Ground-state bootstrap of a Fermi–Pasta–Ulam–Tsingou chain with fixed ends

On the whole of ℝ², with ħ = 1, H = ½(p_x² + p_y²) + V and
  V = 0.5[x² + (y − x)² + y²] + [x³ + (y − x)³ − y³] + 0.5[x⁴ + (y − x)⁴ + y⁴].
Bound the ground energy E₀ on both sides.

Bounds, including derived ones, are rounded outwards (lower ones down, upper ones up). Widths, growth factors and percentages come from the printed numbers, and keep two significant digits.

Expanded, V = x⁴ − 2x³y + 3x²y² − 2xy³ + y⁴ + 3x²y − 3xy² + x² − xy + y². The ground state is invariant under (x, y) → (−y, −x). The partial derivatives of V are
  V_x = 4x³ − 6x²y + 6xy² − 2y³ + 6xy − 3y² + 2x − y
  V_y = −2x³ + 6x²y − 6xy² + 4y³ + 3x² − 6xy − x + 2y
Stationarity, ⟨[H, O]⟩ = 0, gives
  O = xp_x: ⟨p_x²⟩ = 4⟨x⁴⟩ − 6⟨x³y⟩ + 6⟨x²y²⟩ − 2⟨xy³⟩ + 6⟨x²y⟩ − 3⟨xy²⟩ + 2⟨x²⟩ − ⟨xy⟩
  O = p_x: 4⟨x³⟩ − 6⟨x²y⟩ + 6⟨xy²⟩ − 2⟨y³⟩ + 6⟨xy⟩ − 3⟨y²⟩ + 2⟨x⟩ − ⟨y⟩ = 0
So E₀ = ⟨ε⟩, with ε = 3x⁴ − 6x³y + 9x²y² − 6xy³ + 3y⁴ + 7.5x²y − 7.5xy² + 2x² − 2xy + 2y².

Every state has ⟨O†O⟩ ≥ 0, and the ground state also has ⟨O†[H, O]⟩ ≥ 0, as O cannot lower its energy. For O = ∂_x + W, with a polynomial W, these are ⟨P⟩ ≥ 0 and ⟨N⟩ ≥ 0, where
  P = xV_x + W² − W_x, N = ½V_xx − 2WV_x + 0.5|∇W|², and likewise in the other variables.

From below:
  O = ∂_x − 0.1 + 1.9x − 0.5y + 0.3x² + 0.7xy − 0.5y²: P₁ = 4.09x⁴ − 5.58x³y + 6.19x²y² − 2.7xy³ + 0.25y⁴ + 1.14x³ + 8.36x²y − 5.6xy² + 0.5y³ + 5.55x² − 3.04xy + 0.35y² − 0.98x − 0.6y − 1.89
  O = ∂_y + 0.1 − 0.5x + 1.9y + 0.5x² − 0.7xy − 0.3y²: P₂ = 0.25x⁴ − 2.7x³y + 6.19x²y² − 5.58xy³ + 4.09y⁴ − 0.5x³ + 5.6x²y − 8.36xy² − 1.14y³ + 0.35x² − 3.04xy + 5.55y² + 0.6x + 0.98y − 1.89
  ε − 0.5P₁ − 0.5P₂ = 0.83x⁴ − 1.86x³y + 2.81x²y² − 1.86xy³ + 0.83y⁴ − 0.32x³ + 0.52x²y − 0.52xy² + 0.32y³ − 0.95x² + 1.04xy − 0.95y² + 0.19x − 0.19y + 1.89
This equals 1.57 + vᵀGv, where the positive pivots of G's Gaussian elimination show that it is a sum of squares:
  v = (y², xy, x², y, x, 1), G = [0.83, −0.93, 0.792, 0.16, −0.135, −0.501; −0.93, 1.226, −0.93, −0.125, 0.125, 0.555; 0.792, −0.93, 0.83, 0.135, −0.16, −0.501; 0.16, −0.125, 0.135, 0.052, −0.035, −0.095; −0.135, 0.125, −0.16, −0.035, 0.052, 0.095; −0.501, 0.555, −0.501, −0.095, 0.095, 0.32], pivots ≈ 0.83, 0.18, 0.064, 0.0047, 0.0010, 0.0076
Hence E₀ ≥ 1.57.

From above:
  O = ∂_x + 3.4x: N₃ = −27.2x⁴ + 40.8x³y − 40.8x²y² + 13.6xy³ − 40.8x²y + 20.4xy² − 7.6x² + 0.8xy + 3y² + 3y + 6.78
  O = ∂_y + 3.4y: N₄ = 13.6x³y − 40.8x²y² + 40.8xy³ − 27.2y⁴ − 20.4x²y + 40.8xy² + 3x² + 0.8xy − 7.6y² − 3x + 6.78
  −ε − 0.14N₃ − 0.14N₄ − 0.04V_x + 0.04V_y = 0.808x⁴ − 1.616x³y + 2.424x²y² − 1.616xy³ + 0.808y⁴ − 0.24x³ + 1.548x²y − 1.548xy² + 0.24y³ − 1.236x² + 1.296xy − 1.236y² + 0.3x − 0.3y − 1.8984
This equals −2.84 + vᵀGv:
  v = (y², xy, x², y, x, 1), G = [0.808, −0.808, 0.51, 0.12, −0.29, −0.75; −0.808, 1.404, −0.808, −0.484, 0.48, 0.79; 0.51, −0.808, 0.808, 0.294, −0.12, −0.75; 0.12, −0.484, 0.294, 0.264, −0.142, −0.15; −0.29, 0.48, −0.12, −0.142, 0.264, 0.15; −0.75, 0.79, −0.75, −0.15, 0.15, 0.9416], pivots ≈ 0.81, 0.60, 0.34, 0.020, 0.025, 0.033
Hence E₀ ≤ 2.84.

Give weight 1 to x and y and weight 2 to each momentum. Both conditions, for all O up to a total weight, and stationarity, for products of two such O, form a semidefinite program in the moments. Its least and greatest ⟨H⟩ bound E₀, and its duals are checked exactly. The width between the bounds is relative to the zero-point energy, E₀ − min V ≈ 1.84.

constraints | free moments | lower | upper | width | seconds
⟨V⟩ with position moments only | 8 | −0.0001 | none | — | 0.02
weight 2, without ⟨O†[H, O]⟩ ≥ 0 | 7 | 1.62 | none | — | 0.02
weight 2 (8 operators) | 9 | 1.62 | 2.54 | 0.50 | 0.04
weight 3 (16 operators) | 19 | 1.8326 | 1.868 | 0.019 | 0.07
weight 4 (30 operators) | 29 | 1.836908 | 1.83731 | 2.2×10⁻⁴ | 0.2
weight 5 (50 operators) | 47 | 1.83692648 | 1.83692685 | 2.0×10⁻⁷ | 0.9

Trial states give E₀ ≤ 1.96 (Hartree product) and E₀ ≤ 1.83692652 (44 oscillator states a variable). The bootstrap's upper bound passes the first at weight 3.

With constraints left out at weight 4, each bound's distance from the opposite end of the best interval, [1.83692648, 1.83692652], grows by the factor in brackets:

restriction | lower | upper
no product of two momenta | 1.83675 (×9.5) | 1.83774 (×2.1)
no O above weight 2 mixes variables | 1.825 (×640) | 1.872 (×91)
⟨O†O⟩ only without momenta | 1.70 (×7400) | 1.929 (×240)
⟨O†[H, O]⟩ ≥ 0 only to weight 3, stationarity kept | 1.8339 (×160) | 1.866 (×76)
⟨O†O⟩ only to weight 3 | 1.8353 (×88) | 1.8458 (×23)

The same constraints bound other means. The further columns are uncertified.

mean of | certified at weight 4 | a loose optimum at weight 2, without ⟨O†[H, O]⟩ ≥ 0 | Hartree product state
x | [0.03768, 0.03790] | 0.050 | 0.076
x² | [0.25868, 0.25895] | 0.30 | 0.22
xy | [0.06981, 0.07007] | 0.065 | −0.0058
x⁴ | [0.19125, 0.19149] | 0.15 | 0.14
p_x² | [1.09208, 1.09245] | 0.93 | 1.17

O = x + y − 0.15x² + 0.15y² − 0.03x³ − 0.03y³ has zero mean, ⟨O[H, O]⟩ ≤ 0.9561 and ⟨O²⟩ ≥ 0.6389, so E₁ − E₀ ≤ 1.497 (diagonalization gives 1.494). The variance of x is at least 0.257, so the dipole sum rule makes its polarizability at least 4 × 0.257² ≥ 0.264. A Gaussian with variances 0.21 and 0.21, centred at (0.07, −0.07), gives E₀ ≤ 1.963, above the best upper bound by 6.9% of the zero-point energy.